Ten s and d bosons between the U(5) and SU(3) limits: the lowest L = 0 level

In the interacting boson model of a nucleus, ten bosons occupy one s and five d states. With n_d the number of d bosons, d̃_m = (−1)^m d_(−m) and T_k = [d† × d̃] coupled to rank k,
H = 20 n_d − Q·Q − 2 T₃·T₃, Q = d†s + s†d̃ − (√7/2) T₂,
in units of the quadrupole strength. Bound E, the lowest energy with angular momentum L = 0.

After allowing for any numerical error, bounds are rounded outwards (lower ones down, upper ones up), and gaps come from the printed numbers. In the pair matrices, diagonal elements are rounded down, and the others away from zero.

Q is a generator of SU(3), and Q·Q = C/2 − 3L(L + 1)/8, with the Casimir C = λ² + μ² + λμ + 3λ + 3μ. Also T₃·T₃ = τ(τ + 3)/2 − L(L + 1)/10, with τ the d bosons' seniority. So at L = 0, H = f − 0.5 C, with f = 20 n_d − τ(τ + 3), and E is at least the sum of the parts' minima. This L allows τ = 0, 3, 6, 9 with n_d = τ, τ + 2, …, and f is least at n_d = 0, τ = 0. With C ≤ 20·23 (at λ = 20, μ = 0), E ≥ 0 − 230 ≥ −230.00.

H is also a sum over 45 pairs, once one-body terms are shared among 9 partners. On the pair states (s², d²) of spin 0, (sd, d²) of spin 2 and d² of spin 4, the pair Hamiltonian, rounded so that its lowest eigenvalues can only fall, is [−1.1112, −4.4722; −4.4722, 5.3111], [−0.95, 3.7417; 3.7417, 0.7611] and 1.8111, with lowest eigenvalues ≥ −3.4057, −3.9328 and 1.8111. So E ≥ 45·(−3.9328) ≥ −176.98. Fixing ⟨L·L⟩ = 0 gives −152.72. That optimum is no state, since its unrounded moments give Var(n_d) ≈ −9.4.

Squares of one-body operators can't be negative, so they can be subtracted from H first, as can any multiple of L·L, which vanishes in this sector. The best choice, rounded, is O₁†·O₁ + 0.44 L·L, with O₁ = −0.08 d†s − 0.48 s†d̃ − 0.73 (√7/2) T₂. The pair matrices become [−1.1183, −4.6439; −4.6439, 7.8808], [−1.613, 2.9769; 2.9769, 2.9556] and −3.0869, with lowest eigenvalues ≥ −3.085, −3.0811 and −3.0869. So E ≥ 45·(−3.0869) ≥ −138.92. Unrounded, the bound is −138.72. Reoptimized, it falls to −145.75 without the squares of rank 2, while any other one kind can be left out to these digits.

The lowest L = 0 states of the three symmetry limits, and diagonalization (203 states), give upper bounds. The relaxations' moments are uncertified.
source | bound on E | ⟨n_d⟩ | ⟨n_d²⟩ | ⟨Q·Q⟩ | ⟨T₃·T₃⟩
U(5) vibrator | ≤ −49.99 | 0 | 0 | 50.00 | 0
O(6) γ-soft rotor | ≤ −78.22 | 4.09 | 19.64 | 160.05 | 0.00
SU(3) rotor | ≤ −115.57 | 6.32 | 42.35 | 230.00 | 5.94
diagonalization | ≤ −132.18 | 4.54 | 23.53 | 212.39 | 5.29
with squares (40 ms) | ≥ −138.72 | 4.89 | 26.99 | 216.39 | 10.10
pairs and L·L (20 ms) | ≥ −152.72 | 6.40 | 31.58 | 229.92 | 25.39
So −138.72 ≤ E ≤ −132.18, with the lower bound from the unrounded squares, which aren't printed. Relative to the quadrupole energy 212.39, the gaps are 46% for the separate Casimirs, 9.7% for pairs with ⟨L·L⟩ fixed and 3.1% with squares.

Two lower bounds and the upper bound, for even L up to 8:
L | Casimirs | with squares | E ≤
0 | −230.00 | −138.72 | −132.18
2 | −210.55 | −136.07 | −129.50
4 | −188.50 | −129.80 | −123.20
6 | −163.85 | −119.77 | −113.20
8 | −136.60 | −105.84 | −99.34
E(2) − E(0) lies between −3.89 and 9.22, so these bounds don't order the two.